The Jordan–Wigner solution of a cluster–Ising model in a field on an open chain of four sites

Each site has a spin ½ with Pauli matrices X, Y, Z, and a string is a product of these. Enclose the lowest eigenvalue E₀ of
  (a) H = X₁Z₂X₃ + X₂Z₃X₄ − X₁X₂ − X₂X₃ − X₃X₄ − Z₁ − Z₂ − Z₃ − Z₄
  (b) H = −3X₁Z₂X₃ − 3X₂Z₃X₄ + 2X₁X₂ + 2X₂X₃ + 2X₃X₄ − 3Z₁ − 3Z₂ − 3Z₃ − 3Z₄
  (c) H = −3X₁Z₂X₃ − 3X₂Z₃X₄ − X₁X₂ + 2X₂X₃ − X₃X₄ − Z₁ − 2Z₂ − 2Z₃ − Z₄
  (d) H = −3X₁Z₂X₃ − 3X₂Z₃X₄ − X₁X₂ − X₂X₃ − X₃X₄ − Z₁ − Z₂ − Z₃ − Z₄

Bounds, including intermediate ones, are rounded outwards (lower ones down, upper ones up). Percentages come from the rounded numbers as printed.

(a) Let aⱼ = Z₁⋯Zⱼ₋₁Xⱼ and bⱼ = Z₁⋯Zⱼ₋₁Yⱼ, which all anticommute and square to 1. Then X₁Z₂X₃ = ia₃b₁, X₂Z₃X₄ = ia₄b₂, X₁X₂ = ia₂b₁, X₂X₃ = ia₃b₂, X₃X₄ = ia₄b₃, Z₁ = −ia₁b₁, Z₂ = −ia₂b₂, Z₃ = −ia₃b₃, Z₄ = −ia₄b₄. So H = Σ Mⱼₖ iaⱼbₖ. Rotating the a's and the b's separately makes M diagonal, so the levels are Σ ±ε over its singular values ε.

Here M = [[1, 0, 0, 0], [−1, 1, 0, 0], [1, −1, 1, 0], [0, 1, −1, 1]] and MMᵀ = [[1, −1, 1, 0], [−1, 2, −2, 1], [1, −2, 3, −2], [0, 1, −2, 3]], with characteristic polynomial x⁴ − 9x³ + 18x² − 8x + 1. Its roots x = ε² give
  0.48 < ε < 0.49, where it goes from about 0.0051 to −0.0044
  0.56 < ε < 0.57, where it goes from about −0.0065 to 0.0034
  1.44 < ε < 1.45, where it goes from about 0.051 to −0.36
  2.52 < ε < 2.53, where it goes from about −2.5 to 5.7
The lowest level is at least −0.49 − 0.57 − 1.45 − 2.53 = −5.04 and at most −5.000.

So −5.040 ≤ E₀ ≤ −5.000, and the gap 2ε to the next level is at least 0.96. The term-by-term bound, −9, is 79% deeper than this lower bound.

(b) Here M = [[3, 0, 0, 0], [2, 3, 0, 0], [−3, 2, 3, 0], [0, −3, 2, 3]] and MMᵀ = [[9, 6, −9, 0], [6, 13, 0, −9], [−9, 0, 22, 0], [0, −9, 0, 22]], with characteristic polynomial x⁴ − 66x³ + 1371x² − 8866x + 6561. Its roots x = ε² give
  0.91 < ε < 0.92, where it goes from about 122 to −0.51
  3.21 < ε < 3.22, where it goes from about −163 to 13
  5.08 < ε < 5.09, where it goes from about 28 to −94
  5.38 < ε < 5.39, where it goes from about −27 to 155
The lowest level is at least −0.92 − 3.22 − 5.09 − 5.39 = −14.62 and at most −14.580.

So −14.620 ≤ E₀ ≤ −14.580, and the gap 2ε to the next level is at least 1.82. The term-by-term bound, −24, is 64% deeper than this lower bound.

(c) Here M = [[1, 0, 0, 0], [−1, 2, 0, 0], [−3, 2, 2, 0], [0, −3, −1, 1]] and MMᵀ = [[1, −1, −3, 0], [−1, 5, 7, −6], [−3, 7, 17, −8], [0, −6, −8, 11]], with characteristic polynomial x⁴ − 34x³ + 201x² − 184x + 16 = (x − 1)(x³ − 33x² + 168x − 16). Its roots x = ε² give
  0.31 < ε < 0.32, where x³ − 33x² + 168x − 16 goes from about −0.16 to 0.86
  2.48 < ε < 2.49, where it goes from about 1.6 to −4.6
  5.17 < ε < 5.18, where it goes from about −5.8 to 51
  ε² = 1, so ε = 1
The lowest level is at least −0.32 − 1 − 2.49 − 5.18 = −8.99 and at most −8.960.

So −8.990 ≤ E₀ ≤ −8.960, and the gap 2ε to the next level is at least 0.62. The term-by-term bound, −16, is 78% deeper than this lower bound.

(d) Here M = [[1, 0, 0, 0], [−1, 1, 0, 0], [−3, −1, 1, 0], [0, −3, −1, 1]] and MMᵀ = [[1, −1, −3, 0], [−1, 2, 2, −3], [−3, 2, 11, 2], [0, −3, 2, 11]], with characteristic polynomial x⁴ − 25x³ + 162x² − 88x + 1. Its roots x = ε² give
  0.1 < ε < 0.11, where it goes from about 0.14 to −0.041
  0.76 < ε < 0.77, where it goes from about −0.49 to 0.69
  3.31 < ε < 3.32, where it goes from about 13 to −5.1
  3.66 < ε < 3.67, where it goes from about −2.1 to 29
The lowest level is at least −0.11 − 0.77 − 3.32 − 3.67 = −7.87 and at most −7.830.

So −7.870 ≤ E₀ ≤ −7.830, and the gap 2ε to the next level is at least 0.2. The term-by-term bound, −13, is 65% deeper than this lower bound.